CO₃²⁹⁺ as a long rectangle: a lower bound from the local energy, built term by term

An electron moves around these fixed nuclei, with positions (x, y, z) in bohr:
  1: charge 6 at (0.584, 0.292, 0)
  2: charge 8 at (0.584, −0.208, 0)
  3: charge 8 at (−0.416, 0.292, 0)
  4: charge 8 at (−0.416, −0.208, 0)
E is the ground-state energy. In atomic units, without the constant repulsion between the nuclei, H = −∇²/2 + V, where V is the sum over the nuclei of −(charge)/(distance from the nucleus). Write Δ for ∇².
A variational calculation with many Gaussians gives E ≈ −64.40 (computed). The task is to prove a lower bound without a basis set.

Terms that are alike share a coefficient, and are written as sums:
  Σ is over all the nuclei
  Σ_A is over nucleus 1
  Σ_B is over nucleus 2
  Σ_C is over nucleus 3
  Σ_D is over nucleus 4
  Σ_L is over the pair (3, 4), 0.50 apart
  Σ_M is over the pair (1, 3), 1.0 apart
  Σ_N is over the pair (2, 4), 1.0 apart
  Σ_O is over the pair (1, 4), 1.1 apart
  Σ_P is over the pair (2, 3), 1.1 apart
Inside a sum, a is the electron's distance from the first nucleus and b from the second. So |∇a| = 1 and Δa = 2/a, and c = ∇a·∇b is the cosine of the angle between the directions to the two nuclei. Also r² = x² + y² + z².

The local energy of φ = exp(−S) is
  W = Hφ/φ = V + ΔS/2 − |∇S|²/2.
For any state ψ, integration by parts gives ⟨ψ|H − W|ψ⟩ = ∫|∇ψ − ψ∇φ/φ|²/2 ≥ 0, so E ≥ inf W (Barta's inequality). Here S must be finite inside the region. It may have cusps, but no kink across a surface, which would add a delta function to W. W is concave in the coefficients of S, so optimizing them is a convex problem with one constraint for each configuration, and only a few constraints are active. Adding a multiple of f to S changes W at the rate Δf/2 − ∇S·∇f. It can raise the best bound by at most its coefficient times the sum of these rates, weighted by the active constraints' Lagrange multipliers. Limits are for ε → 0⁺. Where W diverges, the constraint is that its leading coefficient is not negative, and the rates are those of that coefficient. The rates use the printed coefficients. Multipliers and optimized values are only computed. The multipliers add up to 1, apart from those where W diverges, and negligible ones are left out. “Proved” means that W ≥ the bound was verified for all configurations by interval arithmetic on boxes, with 1/r as a coordinate far away, and with each pole bounded through its coefficient. Proved bounds are rounded down, and the gaps and their percentages come from the bounds and E as printed.

Start with S = α Σ_A(a) + β Σ_B(a) + γ Σ_C(a) + δ Σ_D(a), a product of orbitals on all the nuclei. W's poles at the nuclei must not be negative, so α ≥ 6, β ≥ 8, γ ≥ 8 and δ ≥ 8. But far away all the ∇a are parallel, so |∇S|² tends to at least 900, and the best bound is only −450. S needs each cusp only near its own nucleus.

Each new term comes from a scan of simple ones, with additive constants sized from the variational calculation. Every candidate in turn is added, with all the coefficients roughly optimized, and one is picked by how close its bound comes to the computed E, with a penalty for a long formula. The other candidates shown are sampled afterwards, favouring those that gain, but leaving out any that beat it or nearly tie. Pairs of the candidates shown are tried too, though some may be skipped. A pair is kept only if it looks clearly better than those tried that include the term picked and have no tiny coefficient. The search also tries dropping a term that it added earlier. These tries are reported only when they are adopted.

Round 1. About 450 candidates are tried for a term ηf, including these:
  f = Σ_P(1/(a² + b²)), Δf = Σ_P(−12/(a² + b²)² + 8a²/(a² + b²)³ + 8b²/(a² + b²)³ + 16abc/(a² + b²)³).
  f = Σ_O(a/(a + b)), Δf = Σ_O(2/(a(a + b)) − 2(2 + c)/(a + b)² − 2a/(b(a + b)²) + 4a(1 + c)/(a + b)³).
  f = Σ_O(ln(0.1 + (a − b)²)), Δf = Σ_O(4(a − b)/(a(0.1 + (a − b)²)) − 4(a − b)/(b(0.1 + (a − b)²)) + 4(1 − c)/(0.1 + (a − b)²) + 8(a − b)²(c − 1)/(0.1 + (a − b)²)²).
  f = ln(Σ(exp(−6a))), for which, with m for the sum, ∇m = Σ((−6 exp(−6a))∇a), Δm = Σ((36 − 12/a) exp(−6a)) and Δf = Δm/m − |∇m|²/m².
  f = Σ_M((a − b)²), Δf = Σ_M(12 − 4a/b − 4b/a − 4c).
  f = ln(Σ_A(exp(−10a)) + 2 Σ_B(exp(−10a)) + Σ_C(exp(−10a)) + Σ_D(exp(−10a))).
With all the coefficients optimized again:
  f | best η | bound
  Σ_P(1/(a² + b²)) | no gain (meaning under about 1% of what is left to gain)
  Σ_O(a/(a + b)) | no gain
  Σ_O(ln(0.1 + (a − b)²)) | −2.2 | −273.9
  ln(Σ(exp(−6a))) | −1.4 | −66.6
  Σ_M((a − b)²) | −3.2 | −209.2
  ln(Σ_A(exp(−10a)) + 2 Σ_B(exp(−10a)) + Σ_C(exp(−10a)) + Σ_D(exp(−10a))) | −0.72 | −77.6
Keep ln(Σ(exp(−6a))), so that S = α Σ_A(a) + β Σ_B(a) + γ Σ_C(a) + δ Σ_D(a) + η ln(Σ(exp(−6a))).
With η = −1.36, δ = 0.32, γ = 0.4, β = 0.31 and α = 0.1, E ≥ −66.7 is proved, which leaves a gap of 2.3 to the computed E.
At the optimum, the active constraints are:
  (1) (−0.5363, −0.052, 0.0003), 0.20 from nucleus 4: multiplier 0.38
  (2) (−0.24, 0.04, 0), 0.30 from nucleus 4: multiplier 0.36
  (3) (0.67, −0.19, 0), 0.088 from nucleus 2: multiplier 0.16
  (4) (−0.483, −0.224, 0), 0.069 from nucleus 4: multiplier 0.1

Round 2. About 440 candidates are tried for a term ζf, including these:
  f = Σ_O((a − b)²), Δf = Σ_O(12 − 4a/b − 4b/a − 4c).
  f = Σ_P((a − b)²/(a + b)²), Δf = Σ_P(4(a − b)/(a(a + b)²) − 4(a − b)/(b(a + b)²) + 4(1 − c)/(a + b)² − 4(a − b)²/(a(a + b)³) − 4(a − b)²/(b(a + b)³) + 12(1 + c)(a − b)²/(a + b)⁴).
  f = Σ_M(ln(a + b)), Δf = Σ_M(2/(a(a + b)) + 2/(b(a + b)) − 2(1 + c)/(a + b)²).
  f = ln(Σ_A(exp(−15a)) + 0.03 Σ_B(exp(−15a)) + Σ_C(exp(−15a)) + Σ_D(exp(−15a))).
  f = ln(Σ(exp(−4a))), for which, with m for the sum, ∇m = Σ((−4 exp(−4a))∇a), Δm = Σ((16 − 8/a) exp(−4a)) and Δf = Δm/m − |∇m|²/m².
  f = (x³ − 3xy²)/(0.1 + r²)², Δf = −36x³/(0.1 + r²)³ + 108xy²/(0.1 + r²)³ + 24r²x³/(0.1 + r²)⁴ − 72r²xy²/(0.1 + r²)⁴.
With all the coefficients optimized again:
  f | rates at (1), (2), (3), (4) | weighted sum | best ζ | bound
  Σ_O((a − b)²) | −5.0, 8.6, −8.8, −30 | −3.2 | −0.065 | −66.41
  Σ_P((a − b)²/(a + b)²) | −3.5, 4.1, −3.5, 0.024 | −0.41 | no gain
  Σ_M(ln(a + b)) | −0.57, 4.7, −3.8, −6.2 | 0.25 | no gain
  ln(Σ_A(exp(−15a)) + 0.03 Σ_B(exp(−15a)) + Σ_C(exp(−15a)) + Σ_D(exp(−15a))) | 21, 63, −27, −87 | 18 | 0.037 | −66.34
  ln(Σ(exp(−4a))) | 1.5, 1.6, −7.5, −16 | −1.7 | −1.0 | −65.79
  (x³ − 3xy²)/(0.1 + r²)² | 28, 27, −16, 12 | 19 | 0.025 | −66.35
Keep ln(Σ(exp(−4a))), so that S = α Σ_A(a) + β Σ_B(a) + γ Σ_C(a) + δ Σ_D(a) + η ln(Σ(exp(−6a))) + ζ ln(Σ(exp(−4a))).
With ζ = −1, η = −0.8, δ = 0.2, γ = 0.15, β = 0.05 and α = 0.12, E ≥ −65.86 is proved, which leaves a gap of 1.5.
At the optimum, the active constraints are:
  (1) (−0.29, −0.1, 0.12), 0.20 from nucleus 4: multiplier 0.61
  (2) (−0.499, −0.228, 0.001), 0.085 from nucleus 4: multiplier 0.33
  (3) (−0.48, 0.33, 0), 0.074 from nucleus 3: multiplier 0.05
  (4) (0.63, −0.21, 0), 0.046 from nucleus 2: multiplier 0.01

Round 3. About 430 candidates are tried for a term κf, including these:
  f = Σ_N(ab/(0.05 + a + b)), Δf = Σ_N(2a/(b(0.05 + a + b)) + 2b/(a(0.05 + a + b)) + 2c/(0.05 + a + b) − 2a(2 + c)/(0.05 + a + b)² − 2b(2 + c)/(0.05 + a + b)² + 4ab(1 + c)/(0.05 + a + b)³).
  f = Σ_L(1/(a + b)), Δf = Σ_L(−2/(a(a + b)²) − 2/(b(a + b)²) + 4(1 + c)/(a + b)³).
  f = Σ_O((a − b)⁴), Δf = Σ_O(8(a − b)³/a − 8(a − b)³/b + 24(1 − c)(a − b)²).
  f = ln(Σ(1/(0.05 + a²))), for which, with m for the sum, ∇m = Σ((−2a/(0.05 + a²)²)∇a), Δm = Σ(8a²/(0.05 + a²)³ − 6/(0.05 + a²)²) and Δf = Δm/m − |∇m|²/m².
  f = Σ_D(1/(0.01 + a²)), Δf = Σ_D(8a²/(0.01 + a²)³ − 6/(0.01 + a²)²).
With all the coefficients optimized again:
  f | rates at (1), (2), (3), (4) | weighted sum | best κ | bound
  Σ_N(ab/(0.05 + a + b)) | −1.2, 1.9, −2.9, 11 | −0.14 | no gain
  Σ_L(1/(a + b)) | 6.6, 10, 13, 3.4 | 8.0 | 0.046 | −65.54
  Σ_O((a − b)⁴) | 22, −60, 1.4, −1.5 | −6.3 | −0.014 | −65.74
  ln(Σ(1/(0.05 + a²))) | 5.5, −15, −18, −31 | −2.8 | −0.041 | −65.73
  Σ_D(1/(0.01 + a²)) | 990, 560, 80, 15 | 790 | 0.000082 | −65.76
Keep Σ_L(1/(a + b)), so that S = α Σ_A(a) + β Σ_B(a) + γ Σ_C(a) + δ Σ_D(a) + η ln(Σ(exp(−6a))) + ζ ln(Σ(exp(−4a))) + κ Σ_L(1/(a + b)).
With κ = 0.05, ζ = −1.2, η = −0.707, δ = 0.15, γ = 0.26, β = 0.1 and α = 0.04, E ≥ −65.56 is proved, which leaves a gap of 1.2.
At the optimum, the active constraints are:
  (1) (−0.331, −0.136, 0.156), 0.19 from nucleus 4: multiplier 0.58
  (2) (−0.491, −0.166, 0), 0.086 from nucleus 4: multiplier 0.3
  (3) (0.68, −0.23, 0), 0.098 from nucleus 2: multiplier 0.12

Round 4. About 430 candidates are tried for a term νf, including these:
  f = x²y²/(0.1 + r²)², Δf = 2x²/(0.1 + r²)² + 2y²/(0.1 + r²)² − 44x²y²/(0.1 + r²)³ + 24r²x²y²/(0.1 + r²)⁴.
  f = Σ_L(ln(a² + b²)), Δf = Σ_L(12/(a² + b²) − 4a²/(a² + b²)² − 4b²/(a² + b²)² − 8abc/(a² + b²)²).
  f = ln(0.5 Σ_A(exp(−6a)) + Σ_B(exp(−6a)) + Σ_C(exp(−6a)) + Σ_D(exp(−6a))).
  f = Σ_B(√(0.01 + a²)), Δf = Σ_B(3/√(0.01 + a²) − a²/((0.01 + a²)√(0.01 + a²))).
  f = y²/√(0.01 + r²), Δf = −7y²/((0.01 + r²)√(0.01 + r²)) + 3r²y²/((0.01 + r²)²√(0.01 + r²)) + 2/√(0.01 + r²).
The rates are left out, because not all their weighted sums are reliable.
With all the coefficients optimized again:
  f | best ν | bound
  x²y²/(0.1 + r²)² | 0.15 | −65.41
  Σ_L(ln(a² + b²)) | 0.035 | −65.48
  ln(0.5 Σ_A(exp(−6a)) + Σ_B(exp(−6a)) + Σ_C(exp(−6a)) + Σ_D(exp(−6a))) | −2.2 | −65.22
  Σ_B(√(0.01 + a²)) | 0.23 | −65.51
  y²/√(0.01 + r²) | 0.11 | −65.30
Keep ln(0.5 Σ_A(exp(−6a)) + Σ_B(exp(−6a)) + Σ_C(exp(−6a)) + Σ_D(exp(−6a))), so that S = α Σ_A(a) + β Σ_B(a) + γ Σ_C(a) + δ Σ_D(a) + η ln(Σ(exp(−6a))) + ζ ln(Σ(exp(−4a))) + κ Σ_L(1/(a + b)) + ν ln(0.5 Σ_A(exp(−6a)) + Σ_B(exp(−6a)) + Σ_C(exp(−6a)) + Σ_D(exp(−6a))).
With ν = −2.2, κ = 0.06, ζ = −1, η = 1.415, δ = 0.38, γ = 0.35, β = 0.04 and α = 0.13, E ≥ −65.27 is proved, which leaves a gap of 0.87.

So far, S = 0.13 Σ_A(a) + 0.04 Σ_B(a) + 0.35 Σ_C(a) + 0.38 Σ_D(a) + 1.415 ln(Σ(exp(−6a))) − ln(Σ(exp(−4a))) + 0.06 Σ_L(1/(a + b)) − 2.2 ln(0.5 Σ_A(exp(−6a)) + Σ_B(exp(−6a)) + Σ_C(exp(−6a)) + Σ_D(exp(−6a)))
gives E ≥ −65.27. The gap is 1.4% of the binding energy, −E.

The search went further. Those steps are left out, as each gained little or was not proved, but they did lead to a better bound. The best one proved is E ≥ −65.07, which leaves a gap of 0.67, and comes from
  S = 0.017 Σ_A(a) + 0.13 Σ_B(a) + 0.37 Σ_C(a) + 0.323 Σ_D(a) + 1.338 ln(Σ(exp(−6a))) − 1.1 ln(Σ(exp(−4a))) + 0.06 Σ_L(1/(a + b)) − 2.1 ln(0.5 Σ_A(exp(−6a)) + Σ_B(exp(−6a)) + Σ_C(exp(−6a)) + Σ_D(exp(−6a))) + 0.02y²/(0.03 + r²) + 0.036 ln(Σ_A(exp(−6a)) + Σ_B(exp(−6a)) + Σ_C(exp(−6a)) + 0.2 Σ_D(exp(−6a))).